Particular solutions in a notched pentagon

The vertices are A(2, 0), B(3, 1), C(6, 1), D(3, 3) and E(0, 1), anticlockwise. Enclose the lowest eigenvalues of the continuum −∇² with hard walls.

Bounds are rounded outwards (lower ones down, upper ones up), and the relative error ε is rounded up.

In polar coordinates about a corner, with θ = 0 on the next side and continuous across the polygon, write [ν] = J_ν(2.01r) sin νθ. If ν is a multiple of 180°/angle, this vanishes on both adjacent sides. The sum u of the terms below solves −∇²u = 2.01²u exactly, and is fitted to be small on the walls. Every fit starts from an accurate finite-element estimate of the level.

corner | angle | terms | r, θ at (2.4, 1.6) | value there
A | 108.43° | 0.24[1.660] − 0.22[3.320] + 4.64[4.980] | 1.649, 31.0° | 0.1533
B | 225° | 1.11[4/5] − 0.25[8/5] − 0.55[12/5] + 2.62[16/5] + 3.05[4] − 0.21[24/5] − 1.62[28/5] | 0.8485, 135.0° | 0.9245
C | 33.69° | −3.48[5.343] | 3.650, 24.2° | −0.9270
D | 112.62° | 1.9[1.598] − 1.79[3.197] + 3.43[4.795] | 1.523, 33.1° | 0.3205
E | 60.26° | 1.69[2.987] | 2.474, 40.6° | 0.5307

side | u at its midpoint, corner by corner | proved bound on its size along the side
AB | 0.860 − 1.311 + 0.409 = −0.042 | 0.047
BC | −1.208 + 1.490 − 0.279 = 0.003 | 0.044
CD | −0.888 + 1.071 − 0.179 = 0.004 | 0.034
DE | −0.570 + 0.446 + 0.071 = −0.053 | 0.057
EA | −0.600 − 0.337 + 0.915 = −0.022 | 0.041

On the disc of radius 0.8 about (2.4, 1.6), the angular mean of u is 1.002 J₀(2.01r), whose square integrates to 1.002²π×0.8²(J₀² + J₁²), with J₀ = 0.451 and J₁ = 0.571 at the rim. So ‖u‖ ≥ 1.03. Then ε = (wall maximum)√area/‖u‖ ≤ 0.057√7.5/1.03 ≤ 0.16, and Moler–Payne puts a level between 2.01²/(1 ± ε), in [3.48, 4.81]. It is λ₁, since finite elements prove λ₂ ≥ 6.00. Longer sums, with the wavenumber refitted, give:

terms | relative error ε | lower | upper | time
16 | 0.15 | 3.48 | 4.72 | 0.1 s
24 | 0.0032 | 3.896 | 3.922 | 0.2 s
32 | 0.00011 | 3.90833 | 3.90920 | 0.2 s
40 | 2.4×10⁻⁵ | 3.90866 | 3.90886 | 0.3 s
48 | 7.2×10⁻⁶ | 3.908735 | 3.908792 | 0.4 s

With one corner left out and all 32 terms placed at the others, ε is 0.35 without B (ν = 4/5), 0.018 without D (ν = 1.598), 0.011 without A (ν = 1.660), 0.0014 without E (ν = 2.987) and 0.00072 without C (ν = 5.343).

Higher levels are enclosed in the same way, and numbered by finite-element bounds on their neighbours.

level | the one before ≤ | the next ≥ | ε, 48 terms | enclosure
2 | 3.91 | 9.23 | 9.0×10⁻⁶ | 6.03980 to 6.03992
3 | 6.04 | 11.9 | 1.9×10⁻⁵ | 9.31654 to 9.31691
4 | 9.32 | 13.6 | 5.7×10⁻⁵ | 12.1273 to 12.1288